N-representability conditions along a potential curve: starting from 6 electrons in 5 orbitals of the triplet [CH2]N=C=[N]

We compare three geometries.
A. The triplet C₂H₂N₂ (SMILES [CH2]N=C=[N], with its heavy atoms numbered from the left). Its heavy atoms lie in the xy plane. Bond lengths in Å: C1–H6 1.08.
B. The triplet C₂H₂N₂, with its C1–N2 bond stretched from 1.31 to 1.55 Å. Its heavy atoms lie in the xy plane. Bond lengths in Å: C1–H6 1.08.
C. The triplet C₂H₂N₂, with its C1–N2 bond stretched from 1.31 to 1.80 Å. Its heavy atoms lie in the xy plane. Bond lengths in Å: C1–H6 1.08.

We keep 6 electrons in 5 localized ROHF/cc-pVDZ orbitals of the triplet, and freeze the other 22. Filled in the mean field: 1 = σ(C1–H6), 2 = sp(N2). Half filled: 3 = pz(N2) − pz(N4), 4 = p(C1). Empty: 5 = σ*(C1–H6).

H = Σ h_pq E_pq + ½ Σ (pq|rs)(E_pq E_rs − δ_qr E_ps), where E_pq = a_p†a_q + b_p†b_q, and a and b annihilate up and down electrons. Our bounds are for this finite model, defined by these rounded integrals, with h_pq = h_qp, (pq|rs) = (qp|rs) = (rs|pq) and all others zero. Repulsion integrals under 8 were replaced by their mean field. All energies are in millihartree. H leaves out the nuclear repulsion and the frozen electrons' energy, which change with the geometry, so only the gaps can be compared between geometries. Each integral is given at A/B/C.
h11 = −2630/−2602/−2592, h22 = −2444/−2356/−2335, h33 = −1684/−1612/−1565, h44 = −2081/−2079/−2078, h55 = −1707/−1665/−1645, h12 = −12/−18/−22, h13 = 9/5/−4, h14 = −11/−15/−20, h15 = −206/−192/−185, h24 = 71/53/43, h25 = 0/0/8, h35 = −1/−6/−2, h45 = 9/5/0
(11|11) = 695/709/714, (11|22) = 297/260/238, (11|33) = 193/169/157, (11|44) = 444/468/480, (11|55) = 635/640/642, (22|22) = 609/646/678, (22|33) = 324/325/333, (22|44) = 357/306/271, (22|55) = 296/258/234, (33|33) = 460/476/472, (33|44) = 228/197/180, (33|55) = 192/168/155, (44|44) = 492/541/568, (44|55) = 435/452/457, (55|55) = 634/635/635
(13|13) = 10/0/0, (14|14) = 38/43/46, (15|15) = 148/150/149, (23|23) = 12/15/19, (24|24) = 60/33/16, (45|45) = 25/27/28
(11|13) = −53/−32/−20, (11|14) = −10/−10/−10, (11|15) = 16/16/19, (11|24) = −69/−53/−37, (11|35) = 24/16/11, (11|45) = 17/15/14, (22|13) = 16/11/8, (22|15) = 45/36/31, (22|24) = 75/67/47, (22|25) = 0/0/−8, (22|35) = −19/−13/−10, (22|45) = −14/−11/−8, (33|13) = 26/15/8, (33|15) = 16/15/14, (33|24) = 44/35/26, (33|35) = −20/−14/−10, (44|13) = −13/−10/0, (44|14) = 21/25/30, (44|15) = 94/101/103, (44|24) = −65/−59/−43, (55|13) = −47/−28/−18, (55|14) = −12/−13/−14, (55|15) = 0/0/−11, (55|24) = −67/−50/−34, (55|35) = 26/17/12, (55|45) = 12/11/10
(12|14) = −11/−8/0, (12|45) = −8/0/0, (13|15) = 10/0/0, (13|24) = 11/0/0, (14|15) = 13/12/13, (14|45) = 22/25/25, (15|24) = −24/−17/−11, (15|35) = −19/−11/0, (15|45) = −13/−14/−16, (24|35) = −8/0/0

We want one set of conditions that bounds the energy E of the lowest triplet well at all three geometries. Which are needed where? The variational 2-RDM (two-electron reduced density matrix) lower bound, or bootstrap, is a semidefinite program. Its unknowns are the one- and two-body moments (expectation values), and it minimizes ⟨H⟩ under conditions that the true state meets. The moments that it finds, the minimizer, need not be those of any state. They can be taken real, and averaged over spin rotations. For an open shell, averaging over rotations makes the program smaller but the bound weaker. We start with the sum rules ⟨N⟩ = 6, ⟨E_pq N⟩ = 6⟨E_pq⟩ and ⟨S²⟩ = 2, and with ⟨O†O⟩ ≥ 0 for every O that removes two electrons (the P condition), adds two (Q) or moves one (G). At each step we try further conditions, going on to larger ones, up to a limit, if none gains much. We shortlist them by their results, and from that list keep the cheapest that lowers the largest gap at least nine tenths as much as the best.

For orbital 1, say, α1 = a1†a1, β1 = b1†b1, α1′ = 1 − α1, n1 = E11, m1 = 2 − n1, q1 = n1 − 1, S1 is its spin, and z1 and s1 project on zero and single occupation. Numbers are computed in floating point unless they are called proved. Proved bounds are rounded outwards. Unproved energies and gains can be off by 1 in their last digit, as we round them so that they add up. Working uses the printed numbers, an expectation value given without working uses the unrounded moments, and a 0 may be a small number rounded.

The upper bounds come from trial states. Their main configurations are given as the number of electrons in each orbital, with their weights rounded down.
At A, the lowest triplet eigenvector is at −8691.925, with 22110 99.0%, 02112 0.68%, 12111 0.14%, 11121 0.04%, 11220 0.02%.
At B, the lowest triplet eigenvector is at −8584.772, with 22110 99.0%, 02112 0.71%, 12111 0.18%, 11121 0.02%.
At C, the lowest triplet eigenvector is at −8586.438, with 22110 99.0%, 02112 0.71%, 12111 0.18%.

Step 1. P, Q and G leave gaps of 2.283, 1.202 and 0.916.

We look at A. We show a few of the moments, rounded, in units of 10⁻⁴. We mostly pick ones that differ a lot from the trial state's, or that a test below depends on.
moment | meaning | trial state | minimizer
m1n5 | holes in σ(C1–H6) times electrons in σ*(C1–H6) | 304 | 362
m1q3 | holes in σ(C1–H6) times excess electrons in orbital 3 | 2 | 38
S1·S3 | spin correlation of σ(C1–H6) and orbital 3 | 3 | 19
S2·S4 | spin correlation of sp(N2) and p(C1) | 0 | −13
E51 | an electron from σ(C1–H6) to σ*(C1–H6) | −13 | −19
E51² | a pair from σ(C1–H6) to σ*(C1–H6) | −1651 | −1722
E41E54 | electrons from σ(C1–H6) to p(C1) and from p(C1) to σ*(C1–H6) | −493 | −722
Against the trial state, the minimizer changes the terms of H that move no electrons by +2.56. Among the others, it saves most on moving an electron from σ(C1–H6) to σ*(C1–H6) (−1.06), then a pair from σ(C1–H6) to σ*(C1–H6) (−1.06), then two electrons from σ(C1–H6) and sp(N2) to p(C1) and σ*(C1–H6) (−0.97).

To find the numbered tests, we scan thousands of simple inequalities at the minimizer, and pick a few that it breaks, favouring short ones with a large estimated gain.

(1) X = β3 + α5 − α1′ takes integer values, so X(X − 1) ≥ 0.
⟨½X(X − 1)⟩ = ⟨α1′ − α1′β3 − α1′α5 + β3α5⟩ = 91 − 61 − 91 + 51 = −10, which is impossible. The trial state gives 3.7.

Erdahl's T2 condition is ⟨O†O + OO†⟩ ≥ 0 for any sum O of products of a creator followed by two annihilators. The three-body terms cancel.
(2) This tests the amplitude for moving an electron from σ(C1–H6) to σ*(C1–H6) with the T2 operators u = a4†a1a5, v = b4†a1b1 and w = b4†a5b5, writing (u,v) for ⟨u†v + vu†⟩.
(u,u) = ⟨α1α4′α5 + α1′α4α5′⟩ = ⟨α5 + α1′α4 − α1′α5 − α4α5⟩ = 93 + 44 − 91 − 47 = −1, which is already impossible
(v,v) = ⟨α1β1β4′ + α1′β1′β4⟩ = ⟨1 − α1′ − β1′ − β4 + α1′β1′ + α1′β4 + β1′β4⟩ = 10000 − 91 − 91 − 5003 + 89 + 48 + 44 = 4996
(w,w) = ⟨β4′α5β5 + β4α5′β5′⟩ = ⟨β4 − β4α5 − β4β5 + α5β5⟩ = 5003 − 45 − 47 + 90 = 5001
(u,v) = ⟨a5†b4†b1a4⟩ = −244
(u,w) = ⟨−a4†b5†b4a1⟩ = 244
(v,w) = ⟨a5†b5†b1a1⟩ = −861
For O = 20u + v − w, (O,O) = 400(−1) + 4996 + 5001 + 40(−244) − 40(244) − 2(−861) = −8201, which is impossible. The trial state gives 3266. Mixing in 8201/11467 ≈ 72% of the trial state would repair it, so alone it can close at most that much of the gap.

We look at B.
moment | meaning | trial state | minimizer
m1q4 | holes in σ(C1–H6) times excess electrons in p(C1) | 3 | −17
S1·S4 | spin correlation of σ(C1–H6) and p(C1) | −8 | 6
S4·S5 | spin correlation of p(C1) and σ*(C1–H6) | −10 | 1
E51 | an electron from σ(C1–H6) to σ*(C1–H6) | −22 | −29
E41² | a pair from σ(C1–H6) to p(C1) | −1 | −10
Against the trial state, the minimizer changes the terms of H that move no electrons by +1.46. Among the others, it saves most on moving an electron from σ(C1–H6) to σ*(C1–H6) (−0.84), then a pair from σ(C1–H6) to σ*(C1–H6) (−0.79), then two electrons from σ(C1–H6) and sp(N2) to p(C1) and σ*(C1–H6) (−0.72).

(3) An orbital that is empty or doubly occupied acts as a spin ½ (Anderson's pseudospin), which adding a pair flips. W = ¼[(n1 − 1)(n4 − 1) − (E14² + E41²)] is a product of the pseudospins of σ(C1–H6) and p(C1). It is ¼ or −¾ if neither is singly occupied, and otherwise 0. So W ≤ ¼(1 − s4).
⟨¼(1 − s4) − W⟩ = ⟨¼ − ¼ q4 − ¼ s4 + ¼ m1q4 + ½ E41²⟩ = 2500 − ¼(1) − ¼(9991) + ¼(−17) + ½(−10) = −7.25, which is impossible. The trial state gives 1.

We look at C.
moment | meaning | trial state | minimizer
z1 | σ(C1–H6) empty | 72 | 85
S1·S4 | spin correlation of σ(C1–H6) and p(C1) | −7 | 14
S4·S5 | spin correlation of p(C1) and σ*(C1–H6) | −11 | 3
E51 | an electron from σ(C1–H6) to σ*(C1–H6) | −61 | −69
E51² | a pair from σ(C1–H6) to σ*(C1–H6) | −1680 | −1729
Against the trial state, the minimizer changes the terms of H that move no electrons by +1.03. Among the others, it saves most on moving a pair from σ(C1–H6) to σ*(C1–H6) (−0.74), then an electron from σ(C1–H6) to σ*(C1–H6) (−0.66), then two electrons from σ(C1–H6) and sp(N2) to p(C1) and σ*(C1–H6) (−0.44).

(4) The spin of p(C1) can couple to σ(C1–H6) only while that holds one electron, and S1·S4 is −¾ in a singlet and ¼ in a triplet. So S1·S4 ≤ ¼ s1.
⟨¼ s1 − S1·S4⟩ = ¼(5) − 14 = −12.75, which is impossible. The trial state gives 12.6.

T1 is like T2, but for products of three annihilators. Braces limit O to some orbitals. Three sets in braces give the orbitals for each of O's three factors. We can ask that a few orbitals have a positive reduced density matrix, with only the electron numbers and spins that the other orbitals can complete. Its higher moments are new unknowns, shared with any other condition on those orbitals.
A condition's cost is its number of Lagrange multipliers: one for an equation or inequality, and r(r + 1)/2 for each spin block with r rows, which makes 1000 for P, Q and G. Its gain is the rise in the bound when we add it and solve again.
To search for good orbitals for a type of condition, we estimate the gains of many choices at one geometry, solve with up to three of the most promising, and list the best at that geometry. Other candidates may just take the orbitals of a numbered test. In all we solve with 14 conditions, and list 9.
condition | cost | gain at A | gain at B | gain at C | largest gap
(2) alone | 1 | 0.364 | 0.263 | 0.217 | 1.919
density matrix of {1,4} | 14 | 0.016 | 0.047 | 0.050 | 2.267
(2) for every choice of orbitals | 30 | 0.366 | 0.264 | 0.217 | 1.917
(1) for every choice of orbitals | 30 | 0.198 | 0.032 | 0.038 | 2.085
T1 on {1,4,5} | 37 | 1.029 | 0.994 | 0.819 | 1.254
T2 on {1,3} | 39 | 0.028 | 0.000 | 0.000 | 2.255
density matrix of {1,4,5} | 76 | 1.244 | 1.092 | 0.857 | 1.039
density matrix of {1,3,5} | 76 | 0.484 | 0.072 | 0.043 | 1.799
T2 on {1,3,5}†{4}{1,5} | 99 | 1.094 | 0.976 | 0.752 | 1.189
We keep the density matrix of {1,4,5}, and the gaps become 1.039, 0.110 and 0.059.

Step 2. The largest gap is at A.
moment | meaning | trial state | minimizer
z1 | σ(C1–H6) empty | 71 | 74
q3n5 | excess electrons in orbital 3 times electrons in σ*(C1–H6) | −3 | 28
S1·S3 | spin correlation of σ(C1–H6) and orbital 3 | 3 | 19
S2·S4 | spin correlation of sp(N2) and p(C1) | 0 | −13
E31E42 | electrons from σ(C1–H6) to orbital 3 and from sp(N2) to p(C1) | −141 | −483

(5) W = S1·S4 − 3 S1·S3 vanishes unless σ(C1–H6) has an unpaired electron. If only orbital 4 has one too, W ≥ −¾, and if only 3 has, W ≥ −¾. If both have, W is −½ in the quartet and ½ ± ½√13 in the doublets. So, rounding down, W ≥ −(11/8) s1.
⟨(11/8) s1 + S1·S4 − 3 S1·S3⟩ = (11/8)(23) + (−7) − 3(19) ≈ −32, which is impossible. The trial state gives 18.9.

(6) This tests the spins and occupations of σ(C1–H6), orbital 3 and σ*(C1–H6) with the T2 operators u = a3†a1a5, v = b3†b1a5 and w = a4†a1a5.
(u,u) = ⟨α1α3′α5 + α1′α3α5′⟩ = ⟨α5 + α1′α3 − α1′α5 − α3α5⟩ = 86 + 43 − 80 − 52 = −3, which is already impossible
(v,v) = ⟨β1β3′α5 + β1′β3α5′⟩ = ⟨α5 + β1′β3 − β1′α5 − β3α5⟩ = 86 + 43 − 79 − 49 = 1
(w,w) = ⟨α1α4′α5 + α1′α4α5′⟩ = ⟨α5 + α1′α4 − α1′α5 − α4α5⟩ = 86 + 48 − 80 − 43 = 11
(u,v) = ⟨a1†b3†b1a3⟩ = −13
(u,w) = ⟨a4†a3α1′ − a4†a3α5⟩ = 6 − 0 = 6
(v,w) = ⟨a4†b1†b3a1⟩ = 9
For O = 2u + 2v − w, (O,O) = 4(−3) + 4(1) + 11 + 8(−13) − 4(6) − 4(9) = −161, which is impossible. The trial state gives 51. So alone it can close at most 161/212 ≈ 76% of the gap.

T2′ extends T2 by letting each of its two squares add its own single annihilators, on any of the same orbitals, to O. Doublet or quartet limits O to that spin.
We solve with 21 conditions, and list 10.
condition | cost | gain at A | gain at B | gain at C | largest gap
(6) alone | 1 | 0.032 | 0.000 | 0.000 | 1.007
T2 on {3,4}†{1}{5} | 13 | 0.086 | 0.009 | 0.010 | 0.953
density matrix of {1,3} | 14 | 0.017 | 0.000 | 0.000 | 1.022
T2 on {3,4,5}†{1}{5} | 27 | 0.117 | 0.010 | 0.012 | 0.922
T2 on {1,3} | 39 | 0.012 | 0.000 | 0.000 | 1.027
(5) for every choice of orbitals | 60 | 0.018 | 0.003 | 0.000 | 1.021
T2′ on {1,3} | 81 | 0.012 | 0.000 | 0.000 | 1.027
T1 on {1,3,4,5} | 220 | 0.398 | 0.047 | 0.035 | 0.641
T1 on {1,4}{3,5}{1,2,4,5} | 289 | 0.418 | 0.035 | 0.033 | 0.621
quartet T2 on {1,3,4,5}†{1,4,5}{2,4,5} | 300 | 0.084 | 0.016 | 0.022 | 0.955
We keep T1 on {1,3,4,5}, and the gaps become 0.641, 0.063 and 0.024.

Step 3. The largest gap is at A.
moment | meaning | trial state | minimizer
m2 | holes in sp(N2) | 7 | 21
q3 | excess electrons in orbital 3 | 1 | 11
S2·S4 | spin correlation of sp(N2) and p(C1) | 0 | −8
E31E42 | electrons from σ(C1–H6) to orbital 3 and from sp(N2) to p(C1) | −141 | −396
E42E53 | electrons from sp(N2) to p(C1) and from orbital 3 to σ*(C1–H6) | 48 | 269

We solve with 9 conditions, and list 4.
condition | cost | gain at A | gain at B | gain at C | largest gap
T2′ on {1,2} | 81 | 0.000 | 0.000 | 0.000 | 0.641
T1 on {1,2,4,5} | 220 | 0.043 | 0.026 | 0.012 | 0.598
density matrices of {1,3,4}, {1,3,5} and {3,4,5} | 228 | 0.205 | 0.017 | 0.007 | 0.436
T2 on {2,4,5}†{1,3}{3,5} | 276 | 0.145 | 0.000 | 0.000 | 0.496
We keep the density matrices of {1,3,4}, {1,3,5} and {3,4,5}, and the gaps become 0.436, 0.046 and 0.017.

Step 4. The largest gap is at A.
moment | meaning | trial state | minimizer
m2 | holes in sp(N2) | 7 | 15
q3 | excess electrons in orbital 3 | 1 | 7
S2·S4 | spin correlation of sp(N2) and p(C1) | 0 | −4
E31E42 | electrons from σ(C1–H6) to orbital 3 and from sp(N2) to p(C1) | −141 | −313
E42E53 | electrons from sp(N2) to p(C1) and from orbital 3 to σ*(C1–H6) | 48 | 196

We solve with 14 conditions, and list 7.
condition | cost | gain at A | gain at B | gain at C | largest gap
density matrix of {2,4,5} | 76 | 0.024 | 0.001 | 0.000 | 0.412
T2′ on {1,2} | 81 | 0.000 | 0.000 | 0.000 | 0.436
T1 on {1,2,4,5} | 220 | 0.017 | 0.017 | 0.010 | 0.419
density matrices of {1,2,3}, {1,2,4} and {2,4,5} | 228 | 0.026 | 0.002 | 0.000 | 0.410
density matrix of {1,2,4,5} | 361 | 0.307 | 0.043 | 0.016 | 0.129
quartet T2 on {1,2,3,4,5}†{1,4,5}{2,4,5} | 465 | 0.007 | 0.001 | 0.002 | 0.429
all of T1 | 875 | 0.178 | 0.021 | 0.011 | 0.258
We keep the density matrix of {1,2,4,5}, and the gaps become 0.129, 0.003 and 0.001.

The non-parallelity error, the largest gap less the smallest, has gone from 1.367 to 0.128. For comparison, P, Q and G would leave 0.343, 0.058 and 0.018 with all of T1 at a cost of 875, or 0.016, 0.000 and 0.000 with all of T2′ at a cost of 10455.

For the member of the multiplet with Sz = S, which S₊ annihilates, instead of the average over rotations, P, Q and G alone would cost 2795 and leave an energy gap of 0.015 at A, 0.001 at B and 0.000 at C.

For the conditions that we kept, the Lagrange multipliers write H as a constant plus terms with nonnegative expectation values (a sum-of-squares certificate, too long to print). Rounding them and the trial states, checking in exact arithmetic and rounding the result outwards proves −8692.054 ≤ E(A) ≤ −8691.924, −8584.775 ≤ E(B) ≤ −8584.772 and −8586.439 ≤ E(C) ≤ −8586.438.
Evaluating the certificate in the trial state shows where the remaining gap at A is, rounded so as to add up: 0.001 in P, 0.010 in Q, 0.067 in G, 0.001 in the density matrix of {1,4,5}, 0.005 in T1 on {1,3,4,5}, 0.031 in the density matrices of {1,3,4}, {1,3,5} and {3,4,5} and 0.014 in the density matrix of {1,2,4,5}.